Band minimum with Rashba spin–orbit coupling, in an oblique lattice with plane group p2

A spin-½ particle in the infinite plane has H = p² + 0.6 p₁σy − 0.6 p₂σx + V, where p₁ and p₂ are the components of −i∇ along ∇x and across it (on the side of ∇y), and

V = −0.3 C₁ − 0.2 C₂
C₁ = cos x
C₂ = cos y

The coordinates are the phases bᵢ·r of the cell's reciprocal basis, so ∇² = ∂x² + 0.5∂x∂y + 1.5∂y², with energies in units of ħ²b₁²/2m. Reciprocal vectors G = (h, j) have integer entries, and |G|² = h² + 0.5hj + 1.5j². Bound its least energy E₁ over all Bloch vectors. Γ is the point k = 0.

Bounds are rounded outwards (lower ones down, upper ones up), and squared distances are rounded up. Percentages come from the printed numbers.

Term by term, V ≥ v = −(0.3×1 + 0.2×1) = −0.5. First bound E₀, the least energy of p² + V, whose eigenfunction is positive and so fully symmetric.

function | t = p² | mean square
f₁ = 1 | 0 | 1
f₂ = cos x | 1 | 1/2
f₃ = cos y | 1.5 | 1/2
f₄ = cos(x − y) | 2 | 1/2
f₅ = cos(x + y) | 3 | 1/2
f₆ = cos 2x | 4 | 1/2

C₁f₁ = f₂
C₂f₁ = f₃
Vf₁ = −0.3 f₂ − 0.2 f₃
C₁f₂ = (1/2) f₁ + (1/2) f₆
C₂f₂ = (1/2) f₄ + (1/2) f₅
Vf₂ = −0.15 f₁ − 0.1 f₄ − 0.1 f₅ − 0.15 f₆

Orthogonal to f₁ and f₂, p² + V ≥ t + v ≥ 1.5 − 0.5 = 1. So E = −0.062 is a lower bound if the Schur complement of p² + V − E on f₁ and f₂ is nonnegative. Each other function lowers that by at most the product of its couplings over t + v − E, which leaves [[a, b], [b, c]], with
a = 0.062 − 0.02/1.062 ≥ 0.0431
c = 0.531 − 0.005/1.562 − 0.005/2.562 − 0.01125/3.562 ≥ 0.5226
b = −0.15
As a > 0 and ac ≥ b², E₀ ≥ −0.062. From above, f₁ + u f₂ has energy (−0.3 u + 0.5 u²)/(1 + 0.5 u²), and u = 0.29 gives E₀ ≤ −0.043. More functions give −0.0567 ≤ E₀ ≤ −0.0566.

Without V the least energy is min [p² − 0.6 |p|] = −0.09, so E₁ ≥ −0.590. Multiplying the minimizing spinor plane wave by that eigenfunction gives E₁ ≤ E₀ − 0.09 ≤ −0.146. Completing squares, H = (p₁ + 0.3σy)² + (p₂ − 0.3σx)² − 0.18 + V. A gauge field, even a matrix one, can't bring the kinetic energy below that of the spinor's modulus, so this diamagnetic inequality gives E₁ ≥ E₀ − 0.18 ≥ −0.237. Or give a share s of p² to the spin terms and the rest to V, and add the two parts' least energies. These rows include the best of s = 0.1, 0.2, …, 0.9:

s | spin part ≥ | lattice part ≥ | E₁ ≥
0.4 | −0.225 | −0.091 | −0.316
0.6 | −0.150 | −0.126 | −0.276
0.8 | −0.113 | −0.200 | −0.313

V's symmetries, with the spin turned to match, and time reversal leave 1/2 of the zone, a polygon with corners (3/23, −12/23), (−3/23, 12/23), (14/23, −10/23), (9/23, 10/23) and (9/23, −13/23). Keep 78 spinor waves, and use H ≥ p² − 0.6 |p| − 0.5 on the rest, with |p| ≥ |G| − max |k|, in a Schur complement at energy 0.6, to get a lower matrix. Cut the domain into cells, and let μ be the lower matrix's least eigenvalue at k, which is at most the lowest band there. For any point c, μ − |k − c|² is concave in k, so its least value at the corners bounds the whole cell. With rounded entries, eight triangles give E₁ ≥ −0.216:

corners | μ there | c | squared distance to c | least difference
(0, 0), (−3/23, 12/23), (9/23, 10/23) | −0.081, −0.076, −0.066 | (0.12, 0.26) | 0.132, 0.133, 0.144 | −0.213
(3/23, −12/23), (0, 0), (6/23, −1/23) | −0.076, −0.081, −0.150 | (0.21, −0.24) | 0.137, 0.106, 0.066 | −0.216
(3/23, −12/23), (14/23, −10/23), (9/46, −13/46) | −0.076, −0.066, −0.158 | (0.29, −0.33) | 0.096, 0.102, 0.011 | −0.172
(3/23, −12/23), (14/23, −10/23), (9/23, −13/23) | −0.076, −0.066, −0.066 | (0.36, −0.48) | 0.061, 0.071, 0.011 | −0.137
(9/46, −13/46), (14/23, −10/23), (6/23, −1/23) | −0.158, −0.066, −0.150 | (0.33, −0.21) | 0.031, 0.123, 0.041 | −0.191
(6/23, −1/23), (0, 0), (9/23, 10/23) | −0.150, −0.081, −0.066 | (0.27, 0.16) | 0.064, 0.133, 0.145 | −0.214
(6/23, −1/23), (1/2, 0), (9/23, 10/23) | −0.150, −0.117, −0.066 | (0.31, 0.14) | 0.058, 0.053, 0.149 | −0.215
(6/23, −1/23), (14/23, −10/23), (1/2, 0) | −0.150, −0.066, −0.117 | (0.39, −0.18) | 0.036, 0.118, 0.071 | −0.188

Ritz's value at about (0.221, −0.217), found by the bisection below, gives E₁ ≤ −0.161455. The slack is the distance to the best upper bound, as a share of E₀ − E₁ ≈ 0.105. Now bisect the worst cell repeatedly, each half keeping its parent's bound if that is better. Here the corner values and distances aren't rounded.

method | E₁ ≥ | slack | time
diamagnetic | −0.237 | 72% | –
sharing, s = 0.6 | −0.276 | 109% | –
three triangles | −0.481 | 304% | 32 ms
eight triangles | −0.214 | 50% | 74 ms
30 triangles | −0.175 | 13% | 0.3 s
120 triangles | −0.161519 | 0.061% | 0.9 s
500 triangles | −0.161456 | 0.00095% | 3.5 s

So −0.161456 ≤ E₁ ≤ −0.161455. At Γ the band is at least −0.081, so the minimum isn't there. The spin terms gain between 1.16 and 1.17 times what they do without V. At other couplings:

spin–orbit terms times | E₀ − E₁ | without V | a near-best k
0.5 | [0.026, 0.027] | 0.023 | (0.04, −0.12)
1 | [0.104, 0.105] | 0.090 | (0.22, −0.22)
1.5 | [0.253, 0.254] | 0.203 | (0.56, −0.26)